Second-order bounds on the dipole moment μ_z of barbituric acid

Barbituric acid, C₄H₄N₂O₃, has the SMILES O=C1CC(=O)NC(=O)N1, whose order numbers its heavy atoms. Its heavy atoms are held planar, with these (x, y, z) in Å and their images under x → −x and y → −y: O1 (0, −2.39, −1.10), C2 (0, −1.30, −0.57), C3 (0, 0, −1.35), N6 (0, 1.17, 0.82), C7 (0, 0, 1.57), O8 (0, 0, 2.78), H on C3 (0.87, 0, −2.01). The other hydrogens lie on the outer bisectors, with N–H = 1.01 Å. π means odd in x. Ĥ is the Coulomb Hamiltonian of 8 of its 12 valence π electrons (58 electrons in all are frozen) in 8 orbitals: π₃² π₄² π₅² π₆² of Hartree–Fock (RHF) in cc-pVDZ, and the 4 virtual π combinations closest to the STO-3G space. Its rounded integrals define a finite-basis problem, not the continuum one. Energies are in Eh, with totals counted from E(RHF) = −487.399 Eh. The Fock levels are π₃ −0.604, π₄ −0.531 (19% each on O1 and O5), π₅ −0.454 (32% each on N6 and N9), π₆ −0.447 (38% on O8), π₇ 0.175 (24% on C7), π₈ 0.229 (31% each on C2 and C4), π₉ 0.308 (38% on C7) and π₁₀ 0.610. Percentages are uncertified weights of orbitals on atoms and, below, of vectors in excitations i → a of the RHF determinant (only the largest are listed).

ψ is the lowest of 900 ¹A₁ states (in C₂v), and A is the dipole moment μ_z, Σqz over all charges q, about the centre of nuclear charge (in D). Operators are projected on these states. Enclose ⟨A⟩ in ψ with a width quadratic in the error of the trial states φ: configuration interaction truncated by excitation rank. A sharp floor under the second level may be used. Bounds are rounded outwards. Widths are taken from the printed bounds; other table entries, intermediate steps and diagnostics use unrounded values.

As exceptions, shares of the width and ratios quoted in the text come from the printed numbers. The bound s on the sine of φ's angle to ψ is rounded up.

The one-electron matrix of A has the rounded eigenvalues −10.57, −5.08, −3.34, 3.48, 3.66, 5.86, 5.92, 9.17, and the frozen electrons add −1.71. Filling the unrounded ones from either end with 4 pairs gives A₋ = −32.8 ≤ A ≤ A₊ = 47.5. The second ¹A₁ level (77% π₆ → π₇), rounded down, is β = 0.362. A verified Cholesky factorization of Ĥ − β plus a rank-one term proves that only ψ lies below it (this step needs the whole matrix, and is not timed below). Let E and a be the means in φ, r = (Ĥ − E)φ, σ = ‖r‖ and f = (A − a)φ. By Temple and Eckart, the sine of φ's angle to ψ is at most s = σ/√(σ² + (β − E)²).

For x ⊥ φ, subtracting [Ĥ, |x⟩⟨φ| − |φ⟩⟨x|] from A leaves ⟨A⟩ unchanged since ψ is an eigenstate (the hypervirial theorem). In φ, the mean becomes a′ = a − 2⟨r, x⟩ and the spread ρ = ‖f − Kx‖, where K is Ĥ − E projected off φ. Splitting ψ along and across φ then puts ⟨A⟩ between a′ ∓ 2sρ + s²(A∓ − a′ ∓ 2σ‖x‖), and solving Kx ≈ f removes the term linear in s.

CISDTQ5 has E = −0.0465 and σ = 0.004807, so s = 0.004807/√(0.004807² + 0.4085²) ≈ 0.0118. It has a = −0.6838, ‖f‖ = 5.810 and ⟨r, f⟩ = −1.44×10⁻⁵. On f, K has mean 0.46812 and root mean square 0.49394, so the best multiple is x = (0.46812/0.49394²) f = 1.92 f, with ρ = 5.810×√(1 − (0.46812/0.49394)²) ≈ 1.85. With x minimizing ρ among m vectors f, Kf, …:
m | ms | ρ | ‖x‖ | a′ | 2sρ | lower | upper
0 | – | 5.81 | 0 | −0.6838 | 0.137 | −0.83 | −0.54
1 | 3 | 1.85 | 11.1 | −0.6837 | 0.0436 | −0.732 | −0.633
2 | 8 | 0.782 | 12.8 | −0.6841 | 0.0184 | −0.707 | −0.658
4 | 12 | 0.172 | 13.3 | −0.6838 | 0.00405 | −0.693 | −0.673
8 | 16 | 0.0201 | 13.3 | −0.6838 | 0.000474 | −0.689 | −0.676
16 | 22 | 0.000130 | 13.3 | −0.6838 | 3.06×10⁻⁶ | −0.689 | −0.677

At m = 8 the bounds are −0.6838 − 0.000474 − 0.000138×(32.12 + 0.13) and −0.6838 + 0.000474 + 0.000138×(48.18 + 0.13). The two terms in ρ are then 7.3% of the width, against 94% at m = 0. The last x is 60% π₆ → π₇ and 23% π₅ → π₈, and its largest contributions to a′ − a are −2.6×10⁻⁵ (π₃ π₄² π₅ π₆² → π₇² π₈² π₉²), 2.6×10⁻⁵ (π₄² π₅² π₆² → π₇² π₈² π₉²) and −2.4×10⁻⁵ (π₃² π₄² π₅² → π₇² π₈² π₉²).

Diagonalization gives −0.6838285, from which these errors are counted. Each row uses the first m within 15% of its best width, and the last column divides its width by 0.247, the distance from RHF's −0.437 to the uncertified true −0.684 (A₋ or A₊ marks a bound no better than that):
φ | dimension | σ | s | error of a | of the last a′ | width at m = 0 | m used | lower | upper | relative width
RHF | 1 | 0.214 | 0.509 | 0.25 | 0.039 | 35 | 2 | −12 | 15 | 110
CISD | 81 | 0.0524 | 0.128 | 0.018 | 0.0014 | 4.4 | 4 | −1.3 | 0.2 | 6.1
CISDT | 289 | 0.0495 | 0.121 | 0.012 | 0.0025 | 4.1 | 4 | −1.3 | 0.1 | 5.7
CISDTQ | 611 | 0.00618 | 0.0152 | 0.00016 | 3.9×10⁻⁶ | 0.38 | 8 | −0.692 | −0.672 | 0.081
CISDTQ5 | 819 | 0.00481 | 0.0118 | 6.8×10⁻⁵ | 1.4×10⁻⁵ | 0.29 | 8 | −0.689 | −0.676 | 0.053
CISDTQ56 | 891 | 0.000104 | 0.000256 | −2.8×10⁻⁷ | <10⁻⁸ | 0.0061 | 16 | −0.6838307 | −0.6838253 | 2.2×10⁻⁵

From CISD to CISDTQ56, s falls 500-fold, the plain width 720-fold and the corrected one 280000-fold. The RHF value, −0.43729885, is first excluded by CISDTQ, and CISDTQ56 proves that correlation in this space lowers ⟨A⟩ by 0.2465264 to 0.2465319 D. ⟨A⟩ is negative, as CISDTQ is the first to prove. Of the uncertified shift, −0.247, changes of occupation (chiefly π₃ −0.023, π₄ −0.027, π₆ −0.028, π₇ +0.036 and π₈ +0.040) supply 0.094. The other −0.341 is off-diagonal, A_pq times the density matrix, with its largest terms from π₃–π₅ (2×3.86×(−0.0178) ≈ −0.14), π₆–π₇ (2×3.33×(−0.0196) ≈ −0.13) and π₅–π₈ (2×2.16×(−0.0247) ≈ −0.11).